Raising a lower bound with T1 and T2 operators, a few at a time: 6 electrons in 5 orbitals of carbonyl fluoride with its C–F4 bond stretched to 2.10 Å

Carbonyl fluoride (CF₂O, SMILES O=C(F)F, with its heavy atoms numbered from the left), with its C–F4 bond stretched from 1.32 to 2.10 Å. Bond lengths in Å: O–C 1.16. We keep 6 electrons in 5 localized RHF/6-31G orbitals, and freeze the other 26. Filled in the mean field: 1 = σ(C–F4), 2 = sp(O), 3 = π(O–C). Empty: 4 = π*(O–C), 5 = σ*(C–F4).

Let a_p and b_p remove an up and a down electron from orbital p, and E_pq = a_p†a_q + b_p†b_q. Then H = Σ h_pq E_pq + ½ Σ (pq|rs) (E_pq E_rs − δ_qr E_ps) is defined by these rounded integrals, with h_pq = h_qp and (pq|rs) = (qp|rs) = (rs|pq). Any others are set to zero. That can drop small repulsion integrals. With that and the rounding, this H is only a model of the active space. Energies are in millihartree.
h11 = −2182, h22 = −3428, h33 = −2992, h44 = −2349, h55 = −2187, h12 = 18, h15 = −174, h25 = −14, h34 = −353
(11|11) = 629, (11|22) = 214, (11|33) = 266, (11|44) = 319, (11|55) = 506, (22|22) = 894, (22|33) = 614, (22|44) = 480, (22|55) = 322, (33|33) = 614, (33|44) = 533, (33|55) = 376, (44|44) = 559, (44|55) = 437, (55|55) = 527
(13|13) = 5, (14|14) = 14, (15|15) = 186, (23|23) = 72, (24|24) = 49, (25|25) = 19, (34|34) = 160, (35|35) = 12, (45|45) = 29
(11|15) = −123, (11|25) = −13, (11|34) = −56, (22|12) = 4, (22|15) = 64, (22|25) = 19, (22|34) = 205, (33|12) = −3, (33|15) = 90, (33|25) = 8, (33|34) = 102, (44|12) = −5, (44|15) = 116, (44|25) = 2, (44|34) = −14, (55|12) = −4, (55|15) = 20, (55|25) = −8, (55|34) = −58
(12|15) = −6, (12|25) = 5, (12|34) = 3, (13|14) = −8, (13|23) = −2, (13|24) = 2, (13|35) = 7, (13|45) = −10, (14|23) = −2, (14|24) = −7, (14|35) = −10, (14|45) = 19, (15|34) = −28, (23|24) = 56, (24|35) = 4, (24|45) = −6, (25|34) = 9, (35|45) = −13

E₀ is the lowest energy of this finite-basis H for 6 electrons with total spin 0. ⟨H⟩ is linear in the moments γ_pq = ⟨E_pq⟩ and Γ(pq|rs) = ⟨E_pq E_rs⟩ − δ_qr γ_ps, the spin-free one- and two-electron reduced density matrices (RDMs). As H is real, we can take the state to be real, with γ_pq = γ_qp and Γ(pq|rs) = Γ(rs|pq) = Γ(qp|sr). Minimizing ⟨H⟩ over all values of the moments that meet a chosen set of necessary conditions is a semidefinite program, and gives a lower bound (the variational 2-RDM method, or bootstrap).

Our operators are the excitations E_pq, the triplet excitations M_pq = √6 b_p†a_q, the singlet pairs S_pq = b_q a_p + b_p a_q, the triplet pairs T_pq = √6 a_q a_p, the hole pairs S† and T†, and c_p = √2 a_p and c†. The square roots only clear fractions. Averaging a state over all directions of its spin leaves γ and Γ unchanged, so we always do so, for trial states too. Then γ and Γ determine the averages of our operators' products, through ⟨a_p†a_q⟩ = γ_pq/2, ⟨a_p†b_r†b_s a_q⟩ = [2Γ(pq|rs) + Γ(ps|rq)]/6 and ⟨a_p†a_r†a_s a_q⟩ = [Γ(pq|rs) − Γ(ps|rq)]/6, and the same with a and b exchanged.

The N-representability conditions that we impose are:
- Sum rules, two for the number of electrons and one for the total spin: Σ γ_pp = 6, Σ_r Γ(pq|rr) = 5γ_pq and Σ_r Γ(pr|rq) = −γ_pq.
- The square O†O has ⟨O†O⟩ ≥ 0 for every real combination O of the operators in a chosen basis, so that their moment matrix ⟨A†B⟩ is positive semidefinite. It has a block for each type of operator, and the constant 1 counts as type E. Complete blocks give the P (S, T), Q (S†, T†) and G (E, M) conditions.

For a cubic operator O, the three-body terms cancel in the anticommutator {O†, O} = O†O + OO†, which we take as its square. So ⟨{O†, O}⟩ ≥ 0 is one more condition on the same moments (Erdahl). Cubic operators in the basis get blocks of their own, with entries ⟨{A†, B}⟩. The blocks Ec and Ma hold the products E_pq c_r (spin 1/2) and M_pq a_r (spin 3/2), and if complete they give the T2 condition. Sc and Ta hold S_pq c_r (spin 1/2) and T_pq a_r (spin 3/2), and give T1. Not all are independent, as S_pq c_r + S_qr c_p + S_rp c_q = 0.

This H is small enough to diagonalize, so we do that first. To make a trial state, we take the main kets of the exact lowest state, and optimize and round their amplitudes. This trial state, which we don't normalize, gives an upper bound. In its kets, pq creates the singlet pair a_p†b_q† + a_q†b_p†, and pp creates a_p†b_p†.
ψ = 1000|11 22 33⟩ − 272|22 33 55⟩ − 170|11 22 44⟩ + 73|15 22 33⟩ + 47|22 44 55⟩ − 32|13 22 45⟩ − 30|11 22 34⟩ − 23|11 33 44⟩ − 8|11 33 55⟩ − 8|15 22 44⟩ + 8|22 34 55⟩ − 7|12 33 44⟩ − 6|22 33 44⟩ + 6|33 44 55⟩ − 5|11 22 55⟩ + 5|12 33 55⟩ − 5|15 22 34⟩ − 3|11 25 34⟩ + 2|11 23 45⟩ + |12 34 55⟩
Its energy is U ≈ −10926.451, and its correlation energy, counted from its first ket, is 81. The orbitals hold 1.85, 2.00, 1.94, 0.06 and 0.15 electrons. By the gap we mean U minus the lower bound, and by a gain or loss a rise or fall of the lower bound. We also use E₀ to judge our progress and decide when to stop.

We start with every linear and quadratic operator in the basis. The bound is then −10928.582.

At each step we look for single operators or small groups that would rule out the current minimizer, and shortlist them, mainly by cheap estimates that use ψ. We try each candidate by solving again, and keep the one that raises the bound most per operator. Those that we show or work through are picked afterwards: the winner, and a sample that favours large gains and violations. Choices are made before rounding, and ties or very near ties are broken arbitrarily. Gains, losses and computed bounds follow from the rounded gaps, so a very small gain or loss shows as zero. Moments, matrix entries, weights and other diagnostics are each rounded from unrounded values, so they can disagree in the last digits, or show as zero when small. Numbers are computed in floating point unless they are called proved. Proved bounds are rounded outwards, and the windows between them come from the printed numbers, as do percentages. By the minimizer we mean the optimal moments, taken near their analytic centre if they aren't unique.

The dual solution is a certificate: it writes ⟨H⟩ as the bound plus nonnegative terms, such as weighted squares. A term's slack is its value in ψ, so the slacks add up to the gap and show where the bound, or ψ, falls short. In a tight certificate, an operator's square can therefore have a large weight only if the operator nearly annihilates ψ. A certificate's split into squares isn't unique, so squares that we quote in different places can come from different splits. If a square averages to −v at the minimizer, forcing it up to zero should raise the bound by about kv²/2, where k is its stiffness. A new operator often gains more than that, since it allows other squares too. One extra solve gives the stiffness of every square: 1/k = gᵀ(∇²Φ)⁻¹g, where g is the gradient of that average with respect to the independent moments, and Φ = −μ Σ log det is the interior-point solver's barrier, summed over the blocks and scalar inequalities, at the central path's point with μ = gap/200.

Step 1. The gap is 2.131. We try 22 candidates, and show 11.
Slack in each block or other part of the certificate, leaving out any that rounds to zero: E 1.08, M 0.69, S 0.13, S† 0.17, T† 0.06.
Terms with most slack, taking at most one from each block: the square of E23 + 0.44 E54 + 0.38 E31 − 0.28 E13 + … with weight 48 has 0.7; the square of M44 + 0.96 M34 + 0.33 M11 + 0.23 M33 + … with weight 40 has 0.5.
(a) The minimizer has Γ(45|54) = −0.015 (−0.001 in ψ; coefficient 29 in ⟨H⟩, counting every term with this moment) and Γ(13|45) = 0.071 (0.050 in ψ; coefficient −20 in ⟨H⟩). For A = E45c1, B = E41c5 and C = E31c1,
⟨{A†, A}⟩ = 2γ44 − Γ(11|44) + Γ(11|55) + 2Γ(45|54) = 0.012
⟨{A†, B}⟩ = −γ44 − Γ(14|41) + Γ(15|51) − Γ(45|54) = 0.008, ⟨{B†, B}⟩ = 2γ44 + Γ(11|55) + 2Γ(14|41) − Γ(44|55) = 0.01
⟨{A†, C}⟩ = Γ(13|45) = 0.071, ⟨{B†, C}⟩ = −Γ(13|45) − Γ(15|43) = −0.035, ⟨{C†, C}⟩ = γ33 + Γ(11|11) − Γ(11|33) = 0.17
So O = A − 0.6B − 0.5C has ⟨{O†, O}⟩ = −0.044, against 0.0076 in ψ.
Adding E31c1, E41c5 and E45c1 would give the enlarged matrix the lowest eigenvalue −0.026, whose eigenvector's square has stiffness 3400, which suggests a gain of 1.1. They gain 1.142, though none of them helps alone.
(b) The minimizer has Γ(45|54) = −0.015 (−0.001 in ψ; coefficient 29 in ⟨H⟩) and Γ(13|45) = 0.071 (0.050 in ψ; coefficient −20 in ⟨H⟩). For A = S45c3 and B = S44c1,
⟨{A†, A}⟩ = 4 − 2γ33 − 2γ44 − 2γ55 + Γ(33|44) + Γ(33|55) + 2Γ(44|55) + 2Γ(45|54) = 0.001
⟨{A†, B}⟩ = 2Γ(13|45) = 0.141, ⟨{B†, B}⟩ = 8 − 4γ11 − 8γ44 + 4Γ(11|44) + 4Γ(44|44) = 0.74
So O = A − 0.2B has ⟨{O†, O}⟩ = −0.026, against 0.0051 in ψ.
Adding S44c1 and S45c3 would give eigenvalue −0.025 and stiffness 2800, so we expect 0.88. They gain 0.924, though neither helps alone.
(c) The minimizer has Γ(44|44) = 0.063 (0.057 in ψ) and Γ(35|54) = 0.013 (0.009 in ψ; coefficient −26 in ⟨H⟩). For A = M43a4 and B = M54a5,
⟨{A†, A}⟩ = 3γ44 − Γ(33|44) − 2Γ(34|43) − 3Γ(44|44) = 0.001
⟨{A†, B}⟩ = Γ(34|55) + 2Γ(35|54) = 0.020, ⟨{B†, B}⟩ = 3γ55 − Γ(44|55) − 2Γ(45|54) − 3Γ(55|55) = 0.031
So O = A − 0.5B has ⟨{O†, O}⟩ = −0.011, against 0.0044 in ψ.
Adding M43a4 and M54a5 would give eigenvalue −0.0092 and stiffness 15000, so we expect 0.63. They gain 0.355, though neither helps alone.
Gains from other candidates: M11a4 and M43a4 → 0.290; M13a4 → 0.027; M14a5 and M43a4 → 0.320; M31a5 → 0.057; M41a4 and M43a5 → 0.586; M41a4, M43a5 and M51a5 → 1.079; M43a4 and M51a4 → 0.798; S45c1, S55c3 and S55c4 → 1.130.
We keep S44c1 and S45c3. The new certificate has S44c1 in the square of S45c3 − 0.15 S44c1, with weight 75.

Step 2. The gap is 1.207. We try 31 candidates, and show 9.
Slack by part: E 0.46, M 0.24, S 0.10, S† 0.24, T† 0.05, Sc 0.12.
Terms with most slack: the square of E11 + 0.88 E55 − 0.76 E15 − 1.6 + … with weight 149 has 0.20; the square of S45c3 − 0.15 S44c1 with weight 75 has 0.12; the square of S22† + 0.87 S11† − 0.65 S15† + 0.21 S55† + … with weight 57 has 0.09.
(a) The minimizer has γ55 = 0.1516 (0.1492 in ψ) and Γ(45|45) = 0.015 (0.005 in ψ; coefficient 29 in ⟨H⟩). For A = S55c1 and B = S44c1,
⟨{A†, A}⟩ = 8 − 4γ11 − 8γ55 + 4Γ(11|55) + 4Γ(55|55) = −0.0023
⟨{A†, B}⟩ = 4Γ(45|45) = 0.060, ⟨{B†, B}⟩ = 8 − 4γ11 − 8γ44 + 4Γ(11|44) + 4Γ(44|44) = 0.77
So O = A − 0.1B has ⟨{O†, O}⟩ = −0.0066, against 0.0055 in ψ.
Adding S55c1 would give eigenvalue −0.010 and stiffness 2000, so we expect 0.10. It gains 0.133.
(b) The minimizer has Γ(45|54) = −0.0042 (−0.0012 in ψ; coefficient 29 in ⟨H⟩) and Γ(13|45) = 0.057 (0.050 in ψ; coefficient −20 in ⟨H⟩). For A = E45c1, B = E41c5 and C = E31c1,
⟨{A†, A}⟩ = 2γ44 − Γ(11|44) + Γ(11|55) + 2Γ(45|54) = 0.022
⟨{A†, B}⟩ = −γ44 − Γ(14|41) + Γ(15|51) − Γ(45|54) = 0.0045, ⟨{B†, B}⟩ = 2γ44 + Γ(11|55) + 2Γ(14|41) − Γ(44|55) = 0.013
⟨{A†, C}⟩ = Γ(13|45) = 0.057, ⟨{B†, C}⟩ = −Γ(13|45) − Γ(15|43) = −0.027, ⟨{C†, C}⟩ = γ33 + Γ(11|11) − Γ(11|33) = 0.187
So O = A − 0.9B − 0.4C has ⟨{O†, O}⟩ = −0.011, against 0.0040 in ψ.
Adding E31c1, E41c5 and E45c1 would give eigenvalue −0.0056 and stiffness 15000, so we expect 0.24. They gain 0.221, though none of them helps alone.
(c) The minimizer has Γ(13|45) = 0.057 (0.050 in ψ; coefficient −20 in ⟨H⟩). For A = M11a5, B = M33a5 and C = M31a4,
⟨{A†, A}⟩ = 3γ11 − 3Γ(11|11) − Γ(11|55) − 2Γ(15|51) = 0.006
⟨{A†, B}⟩ = −Γ(11|33) − 2Γ(13|31) = −0.007, ⟨{B†, B}⟩ = 3γ33 − 3Γ(33|33) − Γ(33|55) − 2Γ(35|53) = 0.013
⟨{A†, C}⟩ = −2Γ(13|45) − Γ(15|43) = −0.084, ⟨{B†, C}⟩ = Γ(13|45) − Γ(15|43) = 0.087, ⟨{C†, C}⟩ = 3γ33 − 2Γ(11|33) + Γ(11|44) − Γ(13|31) − Γ(14|41) − 2Γ(33|44) − Γ(34|43) = 0.58
So O = A − 0.6B + 0.2C has ⟨{O†, O}⟩ = −0.012, against 0.0020 in ψ.
Adding M11a5, M31a4 and M33a5 would give eigenvalue −0.0084 and stiffness 4000, so we expect 0.14. They gain 0.210, though none of them helps alone.
Gains from other candidates: E13c3 and E54c3 → 0.070; M11a5 and M31a4 → 0.154; M31a5 → 0.008; M43a4 and M51a4 → 0.167; S33c1 → 0.053; S33c5 → 0.024.
We keep S55c1, which takes three electrons from σ(C–F4) and σ*(C–F4). Since S55c1 takes an electron from the nearly empty σ*(C–F4), and its adjoint puts an electron into the nearly full σ(C–F4), both nearly annihilate ψ, and its square averages to only 0.0014 there. The new certificate has S55c1 in the square of S55c1 − 0.05 S44c1 + 0.05 S45c3, with weight 35.

Step 3. The gap is 1.074. We try 27 candidates, and show 11.
(a) The minimizer has γ55 = 0.1510 (0.1492 in ψ). For A = S55c1, B = S45c3 and C = S22c1,
⟨{A†, A}⟩ = 8 − 4γ11 − 8γ55 + 4Γ(11|55) + 4Γ(55|55) = 0.0016
⟨{A†, B}⟩ = 2Γ(13|54) = 0.0051, ⟨{B†, B}⟩ = 4 − 2γ33 − 2γ44 − 2γ55 + Γ(33|44) + Γ(33|55) + 2Γ(44|55) + 2Γ(45|54) = 0.017
⟨{A†, C}⟩ = 4Γ(25|25) = −0.127, ⟨{B†, C}⟩ = 0, ⟨{C†, C}⟩ = 8 − 4γ11 − 8γ22 + 4Γ(11|22) + 4Γ(22|22) = 7.40
So O = A − 0.3B + 0.02C has ⟨{O†, O}⟩ = −0.0021, against 0.0019 in ψ.
Adding S22c1 would give eigenvalue −0.0020 and stiffness 37000, so we expect 0.074. It gains 0.071.
(b) The minimizer has Γ(55|55) = 0.1380 (0.1363 in ψ) and Γ(13|45) = 0.057 (0.050 in ψ; coefficient −20 in ⟨H⟩). For A = M51a5 and B = M43a5,
⟨{A†, A}⟩ = 3γ55 − Γ(11|55) − 2Γ(15|51) − 3Γ(55|55) = 0.0090
⟨{A†, B}⟩ = −2Γ(13|45) − Γ(15|43) = −0.083, ⟨{B†, B}⟩ = 3γ44 − 2Γ(33|44) + Γ(33|55) − Γ(34|43) − Γ(35|53) − 2Γ(44|55) − Γ(45|54) = 0.58
So O = A + 0.14B has ⟨{O†, O}⟩ = −0.0029, against 0.0014 in ψ.
Adding M43a5 and M51a5 would give eigenvalue −0.0029 and stiffness 25000, so we expect 0.11. They gain 0.106, though neither helps alone.
Gains from other candidates: M41a4, M43a5 and M51a5 → 0.169; S11c2 → 0.018; S13c4 → 0.038; S14c3 → 0.011; S25c1 → 0.017; S33c1 → 0.051; S34c1 → 0.046; S34c5 → 0.059; S35c4 → 0.059.
We keep S22c1, which takes three electrons from σ(C–F4) and sp(O). To see why S55c1 and S22c1 go together, note that S55c1|11 33 55⟩ = S22c1|11 22 33⟩. These kets have amplitudes −8 and 1000 in ψ, so they cancel in S55c1 + 0.008 S22c1. Its square averages to 0.0010 in ψ, against 0.0014 for S55c1 alone. The new certificate has S22c1 in the square of S55c1 − 0.48 S45c3 + 0.03 S44c1 + 0.015 S22c1, with weight 39, and its cross terms with S22c1 supply 4.6 of the coefficient 19 of Γ(25|25) in ⟨H⟩.

Step 4. The gap is 1.003. We try 28 candidates, and show 11.
(a) The minimizer has Γ(13|45) = 0.056 (0.050 in ψ; coefficient −20 in ⟨H⟩) and γ55 = 0.1509 (0.1492 in ψ). For A = S45c3, B = S34c5 and C = S44c1,
⟨{A†, A}⟩ = 4 − 2γ33 − 2γ44 − 2γ55 + Γ(33|44) + Γ(33|55) + 2Γ(44|55) + 2Γ(45|54) = 0.0165
⟨{A†, B}⟩ = −2 + γ33 + γ44 + γ55 − Γ(33|44) − Γ(34|43) + Γ(35|53) − Γ(44|55) − Γ(45|54) = −0.0120, ⟨{B†, B}⟩ = 4 − 2γ33 − 2γ44 − 2γ55 + 2Γ(33|44) + Γ(33|55) + 2Γ(34|43) + Γ(44|55) = 0.013
⟨{A†, C}⟩ = 2Γ(13|45) = 0.1130, ⟨{B†, C}⟩ = 2Γ(15|43) = −0.061, ⟨{C†, C}⟩ = 8 − 4γ11 − 8γ44 + 4Γ(11|44) + 4Γ(44|44) = 0.778
So O = A + 0.3B − 0.12C has ⟨{O†, O}⟩ = −0.0011, against 0.00085 in ψ.
Adding S34c5 would give eigenvalue −0.0011 and stiffness 68000, so we expect 0.041. It gains 0.075.
(b) The minimizer has Γ(13|45) = 0.056 (0.050 in ψ; coefficient −20 in ⟨H⟩) and γ55 = 0.1509 (0.1492 in ψ). For A = S45c3, B = S35c4 and C = S44c1,
⟨{A†, A}⟩ = 4 − 2γ33 − 2γ44 − 2γ55 + Γ(33|44) + Γ(33|55) + 2Γ(44|55) + 2Γ(45|54) = 0.0165
⟨{A†, B}⟩ = −2 + γ33 + γ44 + γ55 − Γ(33|55) + Γ(34|43) − Γ(35|53) − Γ(44|55) − Γ(45|54) = −0.0045, ⟨{B†, B}⟩ = 4 − 2γ33 − 2γ44 − 2γ55 + Γ(33|44) + 2Γ(33|55) + 2Γ(35|53) + Γ(44|55) = 0.0058
⟨{A†, C}⟩ = 2Γ(13|45) = 0.1130, ⟨{B†, C}⟩ = −2Γ(13|45) − 2Γ(15|43) = −0.052, ⟨{C†, C}⟩ = 8 − 4γ11 − 8γ44 + 4Γ(11|44) + 4Γ(44|44) = 0.778
So O = A − 0.7B − 0.2C has ⟨{O†, O}⟩ = −0.0030, against 0.0029 in ψ.
Adding S35c4 would give eigenvalue −0.0023 and stiffness 15000, so we expect 0.040. It gains 0.075.
Gains from other candidates: E31c5, E35c1 and E45c5 → 0.111; M13a5 and M33a4 → 0.071; M41a4, M43a5 and M51a5 → 0.184; M43a5 and M51a5 → 0.129; S11c2 → 0.022; S11c5 and S13c4 → 0.098; S13c4 → 0.042; S24c3 → 0.010; S55c2 → 0.020.
We keep S34c5, which takes three electrons from π(O–C), π*(O–C) and σ*(C–F4). Since S34c5 takes an electron from the nearly empty π*(O–C), and its adjoint puts an electron into the nearly full π(O–C), both nearly annihilate ψ, and its square averages to only 0.0090 there. The new certificate has S34c5 in the square of S45c3 + 0.28 S34c5 − 0.13 S44c1 + 0.09 S55c1 + …, with weight 99, and its cross terms with S34c5 supply −14 of the coefficient −56 of Γ(15|43) in ⟨H⟩.

Step 5. The gap is 0.928. We try 24 candidates, and show 8.
(a) The minimizer has γ55 = 0.1514 (0.1492 in ψ) and Γ(13|45) = 0.057 (0.050 in ψ; coefficient −20 in ⟨H⟩). For A = S45c3, B = S34c5, C = S44c1 and D = S33c1,
⟨{A†, A}⟩ = 4 − 2γ33 − 2γ44 − 2γ55 + Γ(33|44) + Γ(33|55) + 2Γ(44|55) + 2Γ(45|54) = 0.01726
⟨{A†, B}⟩ = −2 + γ33 + γ44 + γ55 − Γ(33|44) − Γ(34|43) + Γ(35|53) − Γ(44|55) − Γ(45|54) = −0.01127, ⟨{B†, B}⟩ = 4 − 2γ33 − 2γ44 − 2γ55 + 2Γ(33|44) + Γ(33|55) + 2Γ(34|43) + Γ(44|55) = 0.0126
⟨{A†, C}⟩ = 2Γ(13|45) = 0.1138, ⟨{B†, C}⟩ = 2Γ(15|43) = −0.0627, ⟨{C†, C}⟩ = 8 − 4γ11 − 8γ44 + 4Γ(11|44) + 4Γ(44|44) = 0.783
⟨{A†, D}⟩ = −2Γ(14|35) − 2Γ(15|34) = −0.257, ⟨{B†, D}⟩ = 2Γ(15|34) = 0.120, ⟨{C†, D}⟩ = 4Γ(34|34) = −1.31, ⟨{D†, D}⟩ = 8 − 4γ11 − 8γ33 + 4Γ(11|33) + 4Γ(33|33) = 7.17
So O = A + 0.24B − 0.1C + 0.01D has ⟨{O†, O}⟩ = −0.00057, against 0.00027 in ψ.
Adding S33c1 would give eigenvalue −0.00079 and stiffness 120000, so we expect 0.037. It gains 0.072.
(b) For A = S13c4, B = S33c5 and C = S44c5,
⟨{A†, A}⟩ = 4 − 2γ11 − 2γ33 − 2γ44 + 2Γ(11|33) + Γ(11|44) + 2Γ(13|31) + Γ(33|44) = 0.0157
⟨{A†, B}⟩ = 2Γ(13|45) = 0.1138, ⟨{B†, B}⟩ = 8 − 8γ33 − 4γ55 + 4Γ(33|33) + 4Γ(33|55) = 0.79
⟨{A†, C}⟩ = −2Γ(14|35) − 2Γ(15|34) = −0.26, ⟨{B†, C}⟩ = 4Γ(34|34) = −1.31, ⟨{C†, C}⟩ = 8 − 8γ44 − 4γ55 + 4Γ(44|44) + 4Γ(44|55) = 7.18
So O = A − 0.12B + 0.01C has ⟨{O†, O}⟩ = −0.0016, against 0.0026 in ψ.
Adding S13c4, S33c5 and S44c5 would give eigenvalue −0.0043 and stiffness 4400, so we expect 0.041. They gain 0.066, and separately they gain 0.006, 0.003 and 0.013.
Gains from other candidates: M41a4, M43a5 and M51a5 → 0.114; S14c3 → 0.003; S15c2 → 0.015; S33c1 and S34c1 → 0.105; S33c5 → 0.003; S34c1 → 0.013.
We keep S33c1, which takes three electrons from σ(C–F4) and π(O–C).

Step 6. The gap is 0.856. We try 22 candidates, and show 8.
Terms with most slack: the square of E15 − 0.52 E34 + 0.29 E51 − 0.29 E11 + … with weight 154 has 0.16; the square of M21 + 0.89 M44 + 0.84 M55 + 0.8 M11 + … with weight 38 has 0.09; the square of S11† − 0.69 S15† + 0.53 S25† − 0.37 S33† + … with weight 52 has 0.08.
add | lowest eigenvector of the enlarged matrix | eigenvalue −v | eigenvector's square in ψ | k | kv²/2 | gain
M41a4, M43a5, M51a5 | 0.9 M51a5 − 0.4 M41a4 + 0.2 M43a5 | −0.0024 | 0.0013 | 18000 | 0.052 | 0.056
S11c2 | S55c1 + 0.05 S34c5 + 0.05 S45c3 − 0.009 S11c2 + … | −0.00060 | 0.00084 | 100000 | 0.018 | 0.025
S11c5, S34c1 | 0.6 S45c3 + 0.6 S34c1 + 0.5 S11c5 + 0.1 S55c1 + … | −0.0033 | 0.0015 | 4700 | 0.026 | 0.082
S13c4, S33c5, S44c5 | 0.8 S13c4 − 0.5 S34c5 − 0.2 S45c3 − 0.1 S33c5 + … | −0.0039 | 0.0019 | 4500 | 0.034 | 0.070
S23c4 | 0.9 S45c3 + 0.2 S34c5 + 0.2 S23c4 − 0.1 S44c1 + … | −0.00028 | 0.00059 | 42000 | 0.002 | 0.005
S33c2 | S45c3 + 0.3 S34c5 − 0.09 S44c1 − 0.003 S33c2 + … | −0.000091 | 0.00018 | 1400000 | 0.006 | 0.009
S34c1 | 0.8 S45c3 + 0.6 S34c1 − 0.1 S44c1 − 0.07 S34c5 + … | −0.0022 | 0.0015 | 7000 | 0.017 | 0.033
S55c2 | S55c1 + 0.08 S45c3 + 0.06 S34c5 + 0.03 S55c2 + … | −0.00061 | 0.00077 | 100000 | 0.019 | 0.027
We keep S11c5 and S34c1.

Step 7. The gap is 0.774. We try 23 candidates, and show 10.
(a) The minimizer has γ44 = 0.0630 (0.0619 in ψ) and Γ(23|45) = −0.0030 (−0.0017 in ψ; coefficient 0 in ⟨H⟩). For A = S44c2, B = S45c3, C = S33c2 and D = S44c1,
⟨{A†, A}⟩ = 8 − 4γ22 − 8γ44 + 4Γ(22|44) + 4Γ(44|44) = 0.2260
⟨{A†, B}⟩ = 2Γ(23|45) = −0.00592, ⟨{B†, B}⟩ = 4 − 2γ33 − 2γ44 − 2γ55 + Γ(33|44) + Γ(33|55) + 2Γ(44|55) + 2Γ(45|54) = 0.0162
⟨{A†, C}⟩ = 4Γ(34|34) = −1.3179, ⟨{B†, C}⟩ = −2Γ(24|35) − 2Γ(25|34) = 0.0421, ⟨{C†, C}⟩ = 8 − 4γ22 − 8γ33 + 4Γ(22|33) + 4Γ(33|33) = 7.726
⟨{A†, D}⟩ = −4γ12 + 4Γ(12|44) = 0.0211, ⟨{B†, D}⟩ = 2Γ(13|45) = 0.1085, ⟨{C†, D}⟩ = 0, ⟨{D†, D}⟩ = 8 − 4γ11 − 8γ44 + 4Γ(11|44) + 4Γ(44|44) = 0.786
So O = A + 0.9B + 0.17C − 0.15D has ⟨{O†, O}⟩ = −0.0014, against 0.0016 in ψ.
Adding S33c2 and S44c2 would give eigenvalue −0.0017 and stiffness 21000, so we expect 0.030. They gain 0.075, and separately they gain 0.012 and 0.016.
(b) The minimizer has Γ(55|55) = 0.1378 (0.1363 in ψ) and Γ(13|45) = 0.054 (0.050 in ψ; coefficient −20 in ⟨H⟩). For A = M51a5, B = M41a4 and C = M43a5,
⟨{A†, A}⟩ = 3γ55 − Γ(11|55) − 2Γ(15|51) − 3Γ(55|55) = 0.0100
⟨{A†, B}⟩ = −Γ(44|55) − 2Γ(45|54) = −0.0085, ⟨{B†, B}⟩ = 3γ44 − Γ(11|44) − 2Γ(14|41) − 3Γ(44|44) = 0.0132
⟨{A†, C}⟩ = −2Γ(13|45) − Γ(15|43) = −0.080, ⟨{B†, C}⟩ = Γ(13|45) − Γ(15|43) = 0.083, ⟨{C†, C}⟩ = 3γ44 − 2Γ(33|44) + Γ(33|55) − Γ(34|43) − Γ(35|53) − 2Γ(44|55) − Γ(45|54) = 0.59
So O = A − 0.7B + 0.2C has ⟨{O†, O}⟩ = −0.0033, against 0.0024 in ψ.
Adding M41a4, M43a5 and M51a5 would give eigenvalue −0.0026 and stiffness 17000, so we expect 0.057. They gain 0.055, though none of them helps alone.
Gains from other candidates: S11c2 → 0.027; S13c4 → 0.018; S14c3 → 0.018; S15c2 → 0.014; S22c5 → 0.025; S23c4 → 0.003; S24c3 → 0.003; S55c2 → 0.025.
We keep S33c2 and S44c2. Note that S44c2|11 22 44⟩ = S33c2|11 22 33⟩. These kets have amplitudes −170 and 1000 in ψ, so they cancel in S44c2 + 0.17 S33c2. Its square averages to 0.0015 in ψ, against 0.22 for S44c2 alone. The new certificate has S33c2 in the square of S55c1 + 0.59 S44c2 + 0.55 S11c5 + 0.1 S33c2 + …, with weight 58, and its cross terms with S33c2 supply 28 of the coefficient 160 of Γ(34|34) in ⟨H⟩.

Step 8. The gap is 0.699. We try 24 candidates, and show 7.
Gains from some candidates: M41a4, M43a5 and M51a5 → 0.066; S11c2 and S55c2 → 0.035; S12c5 → 0.006; S14c3 → 0.022; S22c5 → 0.015; S23c4 → 0.010; S45c1, S55c3 and S55c4 → 0.046.
A larger group can help where its members can't. So when progress is slow, we may also add many of a block's operators at once, and repeatedly drop those that the certificate needs least. Of the groups along the way that are small enough for one step (never over 14) and keep over 15% of the gain that the pruning starts with, we take the one that gains most per operator. Blocks that are hardly violated or lack fewer than four operators are left out. A dash means that the operators added gain too little to be worth pruning, or that pruning left no such group. In block Ec the pruning starts from only 64 of the missing operators.
block | lowest eigenvalue if complete | missing operators | gain from all | group left by pruning | its gain | per operator
Ec | −0.0057 | 125 | 0.637 | E11c3, E11c4, E13c1, E14c5, E15c4, E22c4, E34c4, E43c3, E43c4, E44c4, E51c3, E51c4, E54c5 | 0.070 | 0.0054
Ma | −0.0055 | 50 | 0.415 | M34a5, M41a4, M43a5, M51a5 | 0.136 | 0.034
Sc | −0.0053 | 40 | 0.315 | S13c4, S22c5, S33c5 | 0.061 | 0.020
We keep M34a5, M41a4, M43a5 and M51a5.

Step 9. The gap is 0.563. We try 48 candidates, and show 5.
Terms with most slack: the square of E15 − 0.49 E34 + 0.29 E51 − 0.57 + … with weight 154 has 0.15; the square of M44 + 0.91 M55 − 0.56 M15 + 0.49 M34 + … with weight 34 has 0.038; the square of S55c1 + 0.83 S44c2 + 0.7 S11c5 + 0.64 S45c3 + … with weight 24 has 0.036.
Gains from some candidates: M23a4, M33a5 and M44a5 → 0.031; M33a5 → 0.016; M42a4 → 0.012; S11c2, S15c2 and S55c2 → 0.016; S11c2 and S25c1 → 0.023.
We again add many operators at once and prune them. In block Ec the pruning starts from only 64 of the missing operators.
block | lowest eigenvalue if complete | missing operators | gain from all | group left by pruning | its gain | per operator
Ec | −0.0052 | 125 | 0.501 | – | – | –
Ma | −0.0035 | 46 | 0.279 | M12a5, M14a5, M21a5, M23a4, M31a4, M32a4, M41a3, M42a3, M51a2, M53a4, M54a5 | 0.068 | 0.0062
Sc | −0.0031 | 40 | 0.187 | S11c2, S15c2, S22c5, S25c1, S34c2, S55c2 | 0.050 | 0.0083
We keep M33a5, which takes two electrons from π(O–C) and σ*(C–F4) and puts one into π(O–C).

Step 10. The gap is 0.547. We try 39 candidates, and show 9.
add | eigenvector | −v | in ψ | k | kv²/2 | gain
M14a5, M31a5, M54a5 | M54a5 + 0.3 M31a5 − 0.07 M14a5 | −0.0010 | 0.00046 | 42000 | 0.021 | 0.017
M14a5, M54a5 | M54a5 − 0.08 M14a5 | −0.00080 | 0.00039 | 40000 | 0.013 | 0.012
M21a2 | 0.7 M51a5 + 0.5 M21a2 − 0.4 M41a4 − 0.1 M33a5 + … | −0.00021 | 0.00024 | 200000 | 0.004 | 0.008
M42a3 | 0.8 M51a5 − 0.6 M41a4 − 0.2 M33a5 − 0.003 M42a3 + … | −0.000045 | 0.00052 | 810000 | 0.001 | 0.002
M42a4 | 0.8 M51a5 − 0.5 M41a4 − 0.2 M33a5 + 0.1 M42a4 + … | −0.00028 | 0.00050 | 400000 | 0.016 | 0.016
M44a5 | 0.7 M44a5 + 0.6 M51a5 − 0.3 M41a4 + 0.1 M43a5 + … | −0.00093 | 0.00037 | 9600 | 0.004 | 0.005
M52a5 | 0.9 M51a5 − 0.4 M41a4 + 0.1 M43a5 − 0.06 M52a5 + … | −0.00016 | 0.00051 | 330000 | 0.004 | 0.007
S11c2, S25c1 | 0.5 S45c3 + 0.5 S34c1 + 0.4 S25c1 + 0.4 S11c5 + … | −0.00093 | 0.0013 | 28000 | 0.012 | 0.016
S22c5 | 0.8 S11c5 + 0.5 S34c1 + 0.4 S45c3 − 0.03 S22c5 + … | −0.00039 | 0.00070 | 25000 | 0.002 | 0.005
We keep M42a4, which takes two electrons from sp(O) and π*(O–C) and puts one into π*(O–C).

Step 11. The gap is 0.531. We try 54 candidates, and show 7.
Slack by part: E 0.25, M 0.09, S 0.01, S† 0.09, T† 0.01, Ma 0.03, Sc 0.05.
Gains from some candidates: M11a2 → 0.005; M11a4, M14a5, M31a5 and M54a5 → 0.030; M14a5 and M54a5 → 0.013; M21a2, M21a5, M23a4 and M31a3 → 0.012; M44a5 → 0.004; S11c2 and S25c1 → 0.014; S25c1 and S55c2 → 0.014.
We again add many operators at once and prune them. In block Ec the pruning starts from only 64 of the missing operators.
block | lowest eigenvalue if complete | missing operators | gain from all | group left by pruning | its gain | per operator
Ec | −0.0054 | 125 | 0.469 | – | – | –
Ma | −0.0027 | 44 | 0.247 | M11a4, M14a5, M21a5, M23a5, M31a4, M31a5, M32a4, M41a3, M41a5, M42a3, M51a2, M54a5 | 0.089 | 0.0074
Sc | −0.0025 | 40 | 0.162 | S11c2, S13c4, S22c5, S25c1, S55c2 | 0.025 | 0.0050
We keep M11a4, M14a5, M31a5 and M54a5.

Step 12. The gap is 0.501. We try 61 candidates, and show 7.
add | eigenvector | −v | in ψ | k | kv²/2 | gain
M13a5 | 0.9 M54a5 + 0.3 M11a4 + 0.3 M31a5 − 0.023 M13a5 + … | −0.000029 | 0.00032 | 260000 | <0.001 | 0.000
M41a5 | 0.8 M54a5 − 0.6 M41a5 + 0.2 M11a4 − 0.1 M31a5 + … | −0.0016 | 0.00046 | 6700 | 0.009 | 0.007
M44a5 | 0.9 M44a5 + 0.3 M51a5 − 0.2 M41a4 + 0.09 M43a5 + … | −0.0011 | 0.00031 | 8900 | 0.005 | 0.010
M53a4 | 0.7 M51a5 − 0.6 M41a4 − 0.3 M53a4 − 0.3 M33a5 + … | −0.00028 | 0.00071 | 130000 | 0.005 | 0.012
S14c5, S15c4, S55c4 | 0.7 S15c4 − 0.7 S14c5 + 0.08 S55c4 | −0.0017 | 0.00041 | 13000 | 0.019 | 0.018
S14c5, S55c3, S55c4 | S14c5 + 0.08 S55c3 − 0.04 S55c4 | −0.0014 | 0.00032 | 14000 | 0.014 | 0.011
S33c5 | 0.8 S55c1 + 0.3 S44c2 − 0.3 S45c3 − 0.023 S33c5 + … | −0.00012 | 0.00039 | 230000 | 0.002 | 0.005
We keep M53a4, which takes two electrons from π(O–C) and π*(O–C) and puts one into σ*(C–F4). The new certificate has M53a4 in the square of M51a5 − 0.82 M41a4 − 0.37 M33a5 − 0.25 M53a4 + 0.21 M43a5 + …, with weight 38, and its cross terms with M53a4 supply 12 of the coefficient 29 of Γ(45|45) in ⟨H⟩.

Step 13. The gap is 0.489. We try 62 candidates, and show 8.
add | eigenvector | −v | in ψ | k | kv²/2 | gain
M11a5, M31a4, M44a5 | 0.8 M44a5 − 0.6 M11a5 − 0.1 M41a4 − 0.1 M53a4 + … | −0.0021 | 0.00060 | 5300 | 0.012 | 0.028
M23a4 | 0.6 M41a4 − 0.6 M51a5 + 0.3 M33a5 − 0.1 M23a4 + … | −0.00014 | 0.00076 | 160000 | 0.002 | 0.004
M41a5 | 0.8 M54a5 − 0.6 M41a5 + 0.2 M11a4 − 0.1 M31a5 + … | −0.0018 | 0.00049 | 5700 | 0.009 | 0.007
M44a5 | 0.9 M44a5 + 0.3 M51a5 − 0.2 M41a4 − 0.2 M53a4 + … | −0.0013 | 0.00032 | 7900 | 0.007 | 0.012
S11c2, S15c2 | 0.6 S44c2 + 0.5 S55c1 + 0.4 S15c2 + 0.2 S11c5 + … | −0.0010 | 0.00084 | 8100 | 0.004 | 0.008
S13c4 | 0.7 S55c1 − 0.4 S34c1 + 0.4 S44c2 − 0.3 S13c4 + … | −0.00018 | 0.00050 | 120000 | 0.002 | 0.004
S14c5, S15c4, S55c4 | 0.7 S15c4 − 0.7 S14c5 + 0.08 S55c4 | −0.0018 | 0.00040 | 13000 | 0.021 | 0.019
S14c5, S45c1, S55c3 | 0.7 S45c1 − 0.7 S14c5 − 0.1 S55c3 | −0.00029 | 0.0012 | 12000 | 0.001 | 0.001
We keep M44a5, which takes two electrons from π*(O–C) and σ*(C–F4) and puts one into π*(O–C). Note that (M44a5)†|11 22 34⟩ = (M34a5)†|11 22 33⟩. These kets have amplitudes −30 and 1000 in ψ, so they cancel in the adjoint of M44a5 + 0.03 M34a5. Its square averages to 0.00050 in ψ, against 0.0055 for M44a5 alone. The new certificate has M44a5 in the square of M44a5 + 0.2 M41a4 − 0.13 M53a4 + 0.07 M51a5 + 0.018 M34a5 + …, with weight 21, and its cross terms with M44a5 supply 11 of the coefficient 38 of Γ(14|45) in ⟨H⟩.

Step 14. The gap is 0.477. We try 63 candidates, and show 12.
(a) The minimizer has Γ(11|44) = 0.118 (0.112 in ψ) and Γ(45|54) = 0.0012 (−0.0012 in ψ; coefficient 29 in ⟨H⟩). For A = M54a5, B = M41a5 and C = M14a5,
⟨{A†, A}⟩ = 3γ55 − Γ(44|55) − 2Γ(45|54) − 3Γ(55|55) = 0.0305
⟨{A†, B}⟩ = −3Γ(14|54) = 0.0049, ⟨{B†, B}⟩ = 3γ44 − 2Γ(11|44) + Γ(11|55) − Γ(14|41) − Γ(15|51) − 2Γ(44|55) − Γ(45|54) = 0.0022
⟨{A†, C}⟩ = 3γ15 − Γ(14|45) − 2Γ(15|44) − 3Γ(15|55) = 0.402, ⟨{B†, C}⟩ = −3Γ(14|14) = 0.038, ⟨{C†, C}⟩ = 3γ11 − 2Γ(11|44) − 2Γ(11|55) − Γ(14|41) − Γ(15|51) + Γ(44|55) − Γ(45|54) = 5.34
So O = A − 0.7B − 0.07C has ⟨{O†, O}⟩ = −0.0017, against 0.00068 in ψ.
Adding M41a5 would give eigenvalue −0.0017 and stiffness 5300, so we expect 0.008. It gains 0.005.
(b) The minimizer has Γ(45|54) = 0.0012 (−0.0012 in ψ; coefficient 29 in ⟨H⟩) and Γ(33|55) = 0.293 (0.287 in ψ). For A = M44a5, B = M33a5, C = M41a4 and D = M31a4,
⟨{A†, A}⟩ = 3γ44 − 3Γ(44|44) − Γ(44|55) − 2Γ(45|54) = 0.00559
⟨{A†, B}⟩ = −Γ(33|44) − 2Γ(34|43) = −0.00467, ⟨{B†, B}⟩ = 3γ33 − 3Γ(33|33) − Γ(33|55) − 2Γ(35|53) = 0.01453
⟨{A†, C}⟩ = 2Γ(14|45) + Γ(15|44) = −0.00728, ⟨{B†, C}⟩ = 0, ⟨{C†, C}⟩ = 3γ44 − Γ(11|44) − 2Γ(14|41) − 3Γ(44|44) = 0.0147
⟨{A†, D}⟩ = Γ(13|45) + 2Γ(15|43) = −0.00205, ⟨{B†, D}⟩ = Γ(13|45) − Γ(15|43) = 0.0809, ⟨{C†, D}⟩ = 3γ34 − 2Γ(11|34) − Γ(13|41) − 3Γ(34|44) = −0.0335, ⟨{D†, D}⟩ = 3γ33 − 2Γ(11|33) + Γ(11|44) − Γ(13|31) − Γ(14|41) − 2Γ(33|44) − Γ(34|43) = 0.596
So O = A + 0.85B + 0.3C − 0.1D has ⟨{O†, O}⟩ = −0.00027, against 0.00034 in ψ.
Adding M31a4 would give eigenvalue −0.00036 and stiffness 92000, so we expect 0.006. It gains 0.009.
Gains from other candidates: M11a5, M31a4 and M41a3 → 0.019; M13a5, M41a5 and M51a4 → 0.016; M21a5 → 0.007; M22a4 → 0.001; M22a5 → 0.004; M23a5 → 0.008; M31a3 → 0.001; M52a3 → 0.008; S13c4 → 0.006; S33c5 → 0.008.
We keep M31a4, which takes two electrons from σ(C–F4) and π*(O–C) and puts one into π(O–C). The new certificate has M31a4 in the square of M44a5 + 0.81 M41a4 + 0.79 M33a5 − 0.06 M31a4 + …, with weight 21, and its cross terms with M31a4 supply −4.7 of the coefficient −20 of Γ(13|45) in ⟨H⟩.

Step 15. The gap is 0.468. We try 63 candidates, and show 8.
add | eigenvector | −v | in ψ | k | kv²/2 | gain
M11a5 | 0.6 M51a5 − 0.5 M41a4 + 0.4 M11a5 + 0.3 M44a5 + … | −0.00016 | 0.00033 | 200000 | 0.003 | 0.007
M13a5, M41a5, M51a4 | 0.6 M41a5 − 0.6 M54a5 − 0.5 M11a4 + 0.2 M31a5 + … | −0.0027 | 0.0012 | 3500 | 0.013 | 0.020
M23a5 | M54a5 + 0.1 M11a4 − 0.08 M14a5 + 0.04 M23a5 + … | −0.00022 | 0.00027 | 260000 | 0.006 | 0.010
M42a3 | M44a5 − 0.2 M41a4 − 0.09 M53a4 − 0.007 M42a3 + … | −0.00011 | 0.00038 | 86000 | 0.001 | 0.002
M51a4 | M54a5 + 0.2 M11a4 + 0.1 M31a5 − 0.023 M51a4 + … | −0.000080 | 0.00053 | 260000 | 0.001 | 0.003
M52a3 | M54a5 + 0.2 M11a4 + 0.1 M31a5 − 0.006 M52a3 + … | −0.00017 | 0.00024 | 630000 | 0.009 | 0.010
M52a5 | 0.6 M44a5 + 0.5 M41a4 + 0.5 M33a5 + 0.03 M52a5 + … | −0.000036 | 0.00026 | 650000 | <0.001 | 0.002
S33c5 | 0.7 S55c1 + 0.5 S44c2 + 0.3 S11c5 − 0.03 S33c5 + … | −0.00019 | 0.00052 | 230000 | 0.004 | 0.011
We keep S33c5, which takes three electrons from π(O–C) and σ*(C–F4). The new certificate has S33c5 in the square of S55c1 + 0.75 S44c2 + 0.43 S11c5 − 0.021 S33c5 + …, with weight 56, and its cross terms with S33c5 supply 9.4 of the coefficient 14 of Γ(13|53) in ⟨H⟩.

Step 16. The gap is 0.457. We try 62 candidates, and show 11.
(a) The minimizer has Γ(45|54) = 0.0015 (−0.0012 in ψ; coefficient 29 in ⟨H⟩) and Γ(11|44) = 0.119 (0.112 in ψ). For A = M54a5, B = M11a4, C = M14a5 and D = M13a5,
⟨{A†, A}⟩ = 3γ55 − Γ(44|55) − 2Γ(45|54) − 3Γ(55|55) = 0.03041
⟨{A†, B}⟩ = Γ(11|55) + 2Γ(15|51) = 0.02852, ⟨{B†, B}⟩ = 3γ11 − 3Γ(11|11) − Γ(11|44) − 2Γ(14|41) = 0.03871
⟨{A†, C}⟩ = 3γ15 − Γ(14|45) − 2Γ(15|44) − 3Γ(15|55) = 0.40167, ⟨{B†, C}⟩ = 3Γ(11|15) + Γ(14|45) − Γ(15|44) = 0.3950, ⟨{C†, C}⟩ = 3γ11 − 2Γ(11|44) − 2Γ(11|55) − Γ(14|41) − Γ(15|51) + Γ(44|55) − Γ(45|54) = 5.342
⟨{A†, D}⟩ = −Γ(13|45) − 2Γ(15|43) = 0.0025, ⟨{B†, D}⟩ = Γ(13|45) − Γ(15|43) = 0.0805, ⟨{C†, D}⟩ = −2Γ(11|34) − Γ(13|41) + Γ(34|55) − Γ(35|54) = 0.1106, ⟨{D†, D}⟩ = 3γ11 − 2Γ(11|33) − 2Γ(11|55) − Γ(13|31) − Γ(15|51) + Γ(33|55) − Γ(35|53) = 0.575
So O = A + 0.8B − 0.13C − 0.09D has ⟨{O†, O}⟩ = −0.00029, against 0.0011 in ψ.
Adding M13a5 would give eigenvalue −0.00028 and stiffness 110000, so we expect 0.004. It gains 0.009.
(b) The minimizer has Γ(11|44) = 0.119 (0.112 in ψ) and Γ(45|54) = 0.0015 (−0.0012 in ψ; coefficient 29 in ⟨H⟩). For A = M54a5, B = M41a5 and C = M14a5,
⟨{A†, A}⟩ = 3γ55 − Γ(44|55) − 2Γ(45|54) − 3Γ(55|55) = 0.0304
⟨{A†, B}⟩ = −3Γ(14|54) = 0.0048, ⟨{B†, B}⟩ = 3γ44 − 2Γ(11|44) + Γ(11|55) − Γ(14|41) − Γ(15|51) − 2Γ(44|55) − Γ(45|54) = 0.0019
⟨{A†, C}⟩ = 3γ15 − Γ(14|45) − 2Γ(15|44) − 3Γ(15|55) = 0.402, ⟨{B†, C}⟩ = −3Γ(14|14) = 0.036, ⟨{C†, C}⟩ = 3γ11 − 2Γ(11|44) − 2Γ(11|55) − Γ(14|41) − Γ(15|51) + Γ(44|55) − Γ(45|54) = 5.34
So O = A − 0.7B − 0.07C has ⟨{O†, O}⟩ = −0.0020, against 0.00068 in ψ.
Adding M41a5 would give eigenvalue −0.0017 and stiffness 5100, so we expect 0.007. It gains 0.005.
Gains from other candidates: M13a4 → 0.001; M13a5, M41a5 and M51a4 → 0.019; M21a2 and M21a5 → 0.007; M23a5 → 0.007; M52a3 → 0.008; S11c2, S15c2 and S55c2 → 0.009; S11c2 and S55c2 → 0.004; S12c5 → 0.004; S34c2 → 0.002.
We keep M13a5, which takes two electrons from π(O–C) and σ*(C–F4) and puts one into σ(C–F4).

In tables, O combines the new operators, and perhaps some already in the basis, so that its square has a negative average at the minimizer.

Steps 17 to 22, showing only what we keep:
step | gap | add | O | ⟨{O†, O}⟩ | in ψ | gain
17 | 0.448 | M52a3 | M54a5 + 0.36 M11a4 − 0.1 M14a5 − 0.03 M13a5 − 0.006 M52a3 | −0.00010 | 0.00043 | 0.009
18 | 0.439 | M23a4 | M41a4 − 0.6 M51a5 + 0.5 M33a5 − 0.3 M23a4 − 0.2 M43a5 − 0.03 M34a5 | −0.00029 | 0.0019 | 0.007
19 | 0.432 | M41a5 | M54a5 − 0.8 M41a5 − 0.07 M14a5 | −0.0023 | 0.00081 | 0.008
20 | 0.424 | M11a5, M12a5, M32a4, M41a3, M52a5 | (no short one found with round coefficients and a sizeable violation) | – | – | 0.039
21 | 0.385 | M21a5 | M44a5 + 0.2 M21a5 + 0.2 M41a4 − 0.2 M51a5 − 0.03 M32a4 + 0.017 M34a5 | −0.00011 | 0.00027 | 0.013
22 | 0.372 | M23a5 | M31a5 + 0.6 M41a5 − 0.25 M54a5 + 0.2 M11a4 − 0.04 M23a5 | −0.00021 | 0.00047 | 0.010

Step 23. The gap is 0.362. We try 48 candidates, and show 6.
Terms with most slack: the square of E34 − 0.45 E55 − 0.4 E11 + 1.22 + … with weight 107 has 0.07; the square of S11† − 0.39 S15† − 0.35 S33† − 0.33 S22† + … with weight 125 has 0.042.
Gains from some candidates: M11a2 → 0.006; M31a3 → 0.003; M42a3 → 0.007; M42a3 and M51a2 → 0.015; M51a2 → 0.007; S13c4 → 0.002.
We again add many operators at once and prune them. In block Ec the pruning starts from only 64 of the missing operators.
block | lowest eigenvalue if complete | missing operators | gain from all | group left by pruning | its gain | per operator
Ec | −0.0039 | 125 | 0.300 | – | – | –
Ma | −0.0012 | 26 | 0.078 | M13a4, M42a3, M51a2 | 0.023 | 0.0077
Sc | −0.0011 | 39 | 0.046 | S11c2, S13c4, S15c2, S22c5, S44c5, S55c2 | 0.016 | 0.0027
We keep M13a4, M42a3 and M51a2.

At steps 21 and 22 we also tried adding many operators at once and pruning them, but got no better small group. With 38 operators added, the bound is −10926.790 and the gap is 0.339. We stop here to keep the program small.

To judge what completing one block would gain, we can add up kv²/2 over the negative eigenvectors that it would have at the last minimizer:
block | lowest eigenvalue | Σ kv²/2 | gain
Ec | −0.0034 | 0.26 | 0.277
Ma | −0.0018 | 0.032 | 0.055
Sc | −0.0015 | 0.013 | 0.040
Ta | 0 | 0 | 0.000
Completing every cubic block would leave a gap of 0.061.

Call an orbital full if it holds over 1.5 electrons in ψ, empty if under 0.5, and otherwise half-full. This is what the bound loses when a whole class of operators is taken out of the basis, leaving aside the constant and any linear operators:
block | takes electrons from | puts them into | operators | loss
Ma | empty, full | full | 12 | 0.178
Ma | empty, empty | full | 2 | 0.116
Ma | full, full | empty | 4 | 0.066
Ma | empty, full | empty | 7 | 0.126
Ma | empty, empty | empty | 2 | 0.093
Sc | empty, full, full | – | 3 | 0.004
Sc | full, full, full | – | 3 | 0.023
Sc | empty, empty, full | – | 5 | 0.023

The sum-of-squares certificate for the conditions that we chose, rounded to rational numbers and verified in exact arithmetic, proves E₀ ≥ −10926.790. These are some of its main squares:
weight | operator | slack
157 | S11† − 0.4 S15† + 0.24 S55† + 0.08 S34† + … | 0.035
75 | M54a5 + 0.32 M11a4 − 0.1 M14a5 − 0.08 M41a5 + … | 0.022
73 | M11a5 + 0.41 M51a5 + 0.41 M44a5 + 0.4 M41a4 + … | 0.008
38 | M33a5 + 0.35 M32a4 − 0.29 M12a5 − 0.19 M23a4 + … | 0.019
29 | S55c1 + 0.7 S44c2 − 0.33 S45c3 + 0.3 S11c5 + … | 0.009
18 | M41a4 − 0.63 M32a4 − 0.57 M51a5 + 0.4 M13a4 + … | 0.021
Note that (M54a5)†|15 22 33⟩ = (M14a5)†|11 22 33⟩. These kets have amplitudes 73 and 1000 in ψ, so they cancel in the adjoint of M54a5 − 0.073 M14a5. Its square averages to 0.00036 in ψ, against 0.029 for M54a5 alone.

With the trial state, we have proved −10926.790 ≤ E₀ ≤ −10926.451, a window of 0.339, or 0.42% of ψ's correlation energy. Our earlier diagonalization gave E₀ ≈ −10926.488, so the lower bound is off by 0.302 and the upper by 0.037.